Is there a gap in a qutrit chain with the moves 01 ↔ 10 and 12 ↔ 21?

Each site of an infinite chain has the states |0⟩, |1⟩, |2⟩, and H = Σhᵢ, where hᵢ acts on 2 consecutive sites as P₁ + P₂ + P₃, with orthogonal projectors on
P₁: 2|01⟩ − |10⟩
P₂: 2|12⟩ − |21⟩
P₃: the span of |00⟩, |02⟩
Bound Δ, the infimum of the positive spectrum over all finite defects and domain walls between zero-energy states.

All bounds are rounded outwards (lower ones down, upper ones up). The percentage after “at least” comes from the printed bounds, and is rounded down.

The moves conserve the counts N(1) and N(2). Up to period 3, the repeating patterns on which no term acts are 1 and 2.

Upper bounds. H maps a finite defect in such patterns only to other shapes and positions of it, and any positive level among these is at least Δ (z is the Bloch phase per step, tried at ±1). A search of hundreds of defects for low levels gave this example:
- …111 0 111… only hops, in steps of 1. On it 5H = 5 − 2z − 2z⁻¹. At z = 1 this is 1/5.

On 3 sites, h₁+h₂ splits the strings on which it acts into connected classes:
000 (and 1 more with this spectrum): 2
001 010 100: [[9,−2,0], [−2,5,−2], [0,−2,6]]/5, eigenvalues 3/5, 7/5, 2
011 101 110 (and 2 more with this spectrum): [[4,−2,0], [−2,5,−2], [0,−2,1]]/5, eigenvalues 0, 3/5, 7/5
012 021 102: [[8,−2,−2], [−2,6,0], [−2,0,6]]/5, eigenvalues 4/5, 6/5, 2
020 (and 3 more with this spectrum): 1
120 201 210: [[4,0,−2], [0,4,−2], [−2,−2,2]]/5, eigenvalues 0, 4/5, 6/5

Lower bounds. Let εₘ be the least nonzero level of m consecutive terms with open ends. Terms more than 1 apart commute, so their products are ≥ 0, and ‖h‖ ≤ 1. Squaring the block and adding its translates, as Knabe did, then gives Δ ≥ (mεₘ − 1)/(m − 1). A semidefinite program also finds a γ for which H² − γH splits into positive m-term pieces and positive distant products, so Δ ≥ γ.
m | largest matrix | εₘ ≥ | in the class of | Knabe | unknowns in the program | γ | seconds
2 | 3 | 3/5 | 001 | 1/5 | 4 | 0.200000 | 0.03
3 | 6 | 0.4343 | 0011 | 0.151 | – | not run | 0.01
4 | 10 | 0.3527 | 00111 | 0.136 | – | not run | 0.03
5 | 20 | 0.3071 | 001111 | 0.133 | – | not run | 0.06
6 | 35 | 0.2792 | 0011111 | 0.135 | – | not run | 0.1
7 | 70 | 0.2608 | 00111111 | 0.1376 | – | not run | 0.4

A short certificate, checked exactly, is M = {h₁,h₂} + ΣᵢΣ_P aᵢ(P) Pᵢ ≥ 0, where h = ΣP:
projector | a₁, a₂ | 1 − Σa
P₁, P₂ | 2/5, 2/5 | 1/5
P₃ | 1/3, 7/15 | 1/5
The anticommutators have total weight 1 at distance 1, as in H², and farther terms commute and have products ≥ 0. So the translates of M add up to at most H² − (1/5)H, and Δ ≥ 1/5. On each class of connected states on which a term acts, M is
000 (and 1 more with this spectrum): 14/5
001 010 100: [[169,−66,12], [−66,54,−48], [12,−48,71]]/75, characteristic polynomial 5625x³ − 22050x² + 18155x − 234, eigenvalues 0.0131, 1.15, 2.75
011 101 110 (and 2 more with this spectrum): [[8,−12,4], [−12,18,−6], [4,−6,2]]/25, eigenvalues 0 (×2), 28/25
012 021 102: [[144,−66,−66], [−66,61,12], [−66,12,71]]/75, eigenvalues 0.155, 0.725, 2.80
020 (and 1 more with this spectrum): 1/3
120 201 210: [[8,4,−6], [4,8,−6], [−6,−6,6]]/25, eigenvalues 0, 4/25, 18/25
200 (and 1 more with this spectrum): 7/15

The certificate meets the defect's level, so Δ = 1/5 exactly. The level ε₇ exceeds Δ by at least 30%.